When does the finite-range well r²(1 − r³)² first bind in the d wave? Pointwise and averaged bounds

Take H = −∇² − g v(r) (ħ = 1, mass ½) in the continuum in three dimensions, with v(r) = r²(1 − r³)² for r < 1 and v = 0 beyond. Bound states with ℓ = 2 appear at g = g₁, g₂, …. Write the radial function at zero energy as r²f, and bound g₁ by iterating from f₀ = 1. Compare the start 1 − 5r²/7, and the case of ℓ = 3.

Bounds are rounded outwards (lower ones down, upper ones up), and Temple's parameter ρ is rounded down. Errors and gaps come from the printed numbers.

Let h = Gf be the bounded solution of −h″ − 6h′/r = v f on r ≤ 1 with h′(1) = −5h(1), which joins on to the radial function 1/r³ outside. G has a positive kernel and eigenvalues 1/gⱼ, so g₁ lies between the extremes of f/Gf for any positive f (Collatz–Wielandt). Put fₙ₊₁ = Gfₙ.

v f₀ = r² − 2r⁵ + r⁸
f₁ = 9/700 − r⁴/36 + r⁷/42 − r¹⁰/150
f₀/f₁ has its minimum 1/(9/700) = 700/9 ≈ 77.778 at r = 0, and has its maximum 1/(1/450) = 450 at r = 1. Indeed f₀ − (700/9)f₁ = r⁴(175 − 150r³ + 42r⁶)/81 ≥ 0.
v f₁ = 9r²/700 − 9r⁵/350 − r⁶/36 + 9r⁸/700 + 5r⁹/63 − 517r¹²/6300 + 13r¹⁵/350 − r¹⁸/150
f₂ = 4099/36652000 − r⁴/2800 + 3r⁷/9800 + r⁸/3744 − 3r¹⁰/35000 − 5r¹¹/11088 + 517r¹⁴/1675800 − 13r¹⁷/130900 + r²⁰/75000
f₁/f₂ has its minimum (9/700)/(4099/36652000) = 471240/4099 ≈ 114.96 at r = 0, and has its maximum (1/450)/(1873/135850000) = 2717000/16857 ≈ 161.18 at r = 1. Then f₃ and f₄ are found in the same way, but not written out.

G is symmetric, so aᵢ₊ⱼ = ∫₀¹ r⁶ v fᵢ fⱼ dr depends only on i + j, and each aₖ/aₖ₊₁ is a Rayleigh quotient above g₁.
a₀ = 1/9 − 1/6 + 1/15 = 1/90 ≈ 0.01111111
a₁ = 1/700 − 3/1400 − 1/468 + 3/3500 + 5/1008 − 517/119700 + 13/7700 − 1/3750 = 1873/27170000 ≈ 0.00006893633, a₀/a₁ = 2717000/16857 ≈ 161.1793
a₂ ≈ 4.818480×10⁻⁷, a₁/a₂ = 35717850/249659 ≈ 143.0665
a₃ ≈ 3.457190×10⁻⁹, a₂/a₃ ≈ 139.3756
a₄ ≈ 2.497275×10⁻¹¹, a₃/a₄ ≈ 138.4385

Temple's inequality needs a number ρ ≤ g₂. Here Tr G = ∫₀¹ r v dr/5 = 9/700 ≈ 0.012857, so g₁ ≤ a₁/a₂ ≤ 143.1 gives g₂ ≥ 1/(9/700 − 1/143.1) ≥ 170. Likewise Tr G² = 191/3272500 ≈ 0.000058365 gives g₂ ≥ 323. With ρ = 323, g₁ ≥ (ρaₖ₊₁ − aₖ)/(ρaₖ₊₂ − aₖ₊₁) if the numerator is positive, and k = 0 gives about 0.0111553/0.0000867006. The row for fₙ gives the extremes of fₙ₋₁/fₙ, and then Temple's lower and Rayleigh's upper bound from the unrounded moments up to a₂ₙ, each pair with its relative gap.

iterate | least ratio | greatest | gap/g₁ | Temple | Rayleigh | gap/g₁
f₁ | 77 | 450 | 270% | 128.6 | 143.1 | 11%
f₂ | 114 | 162 | 35% | 137.73 | 138.44 | 0.51%
f₃ | 130.1 | 143.1 | 9.4% | 138.055 | 138.110 | 0.040%
f₄ | 135.5 | 139.4 | 2.8% | 138.0782 | 138.0827 | 0.0033%

A validated node count gives 138.08026 < g₁ < 138.08027, and g₂ ≈ 477.5. Measured from the middle of that interval, the last step divided the least ratio's error by 3.1 and Rayleigh's by 12. Knowing g₂ ≥ 477 would raise Temple's bound at f₂ to 138.055, and cut its error from 0.25% to 0.018%.

Starting instead from f₀ = 1 − 5r²/7:
v f₀ = r² − 5r⁴/7 − 2r⁵ + 10r⁷/7 + r⁸ − 5r¹⁰/7
f₁ = 2/225 − r⁴/36 + 5r⁶/462 + r⁷/42 − 5r⁹/441 − r¹⁰/150 + 5r¹²/1428
f₀/f₁ has an interior minimum just above 107 at r ≈ 0.38, and has its maximum (2/7)/(5113/4123350) = 1178100/5113 ≈ 230.41 at r = 1. Then f₂ is found in the same way, but not written out.
a₀ = 1/9 − 10/77 − 1/6 + 25/637 + 10/49 + 1/15 − 25/392 − 10/119 + 25/931 = 420517/116396280 ≈ 0.003612804
a₁ ≈ 0.00002502577, a₀/a₁ ≈ 144.3634
a₂ ≈ 1.792711×10⁻⁷, a₁/a₂ ≈ 139.5973
So a₁/a₂ gives g₁ ≤ 139.6, an error of 1.1% instead of 3.6%, and f₁/f₂ lies between 125 and 150, a gap of 18% instead of 35%.

For ℓ = 3, the radial function is r³f, −h″ − 8h′/r = v f with h′(1) = −7h(1), and aᵢ₊ⱼ = ∫₀¹ r⁸ v fᵢ fⱼ dr. From f₀ = 1:
v f₀ = r² − 2r⁵ + r⁸
f₁ = 9/980 − r⁴/44 + r⁷/49 − r¹⁰/170
f₀/f₁ has its minimum 1/(9/980) = 980/9 ≈ 108.89 at r = 0, and has its maximum 1/(9/9163) = 9163/9 ≈ 1018.1 at r = 1. Indeed f₀ − (980/9)f₁ = r⁴(4165 − 3740r³ + 1078r⁶)/1683 ≥ 0. Then f₂ is found in the same way, but not written out.
a₀ = 1/11 − 1/7 + 1/17 = 9/1309 ≈ 0.006875477
a₁ = 9/10780 − 9/6860 − 1/660 + 9/16660 + 71/19404 − 4241/1282820 + 67/49980 − 1/4590 = 821/34636140 ≈ 0.00002370357, a₀/a₁ = 238140/821 ≈ 290.0609
a₂ ≈ 9.774980×10⁻⁸, a₁/a₂ ≈ 242.4922
a₃ ≈ 4.225721×10⁻¹⁰, a₂/a₃ ≈ 231.3210
a₄ ≈ 1.853913×10⁻¹², a₃/a₄ ≈ 227.9352
Tr G² = 38961/1679211380 ≈ 0.000023202 and g₁ ≤ a₁/a₂ ≤ 242.5 allow ρ = 401. Temple's quotient at f₂ is about (7.17016×10⁻⁸)/(3.20847×10⁻¹⁰), so the moments give 223.4 ≤ g₁ ≤ 228.0, while f₁/f₂ lies between 170 and 291. These gaps are 2.0% and 53% of the node count's g₁ ≈ 226.2.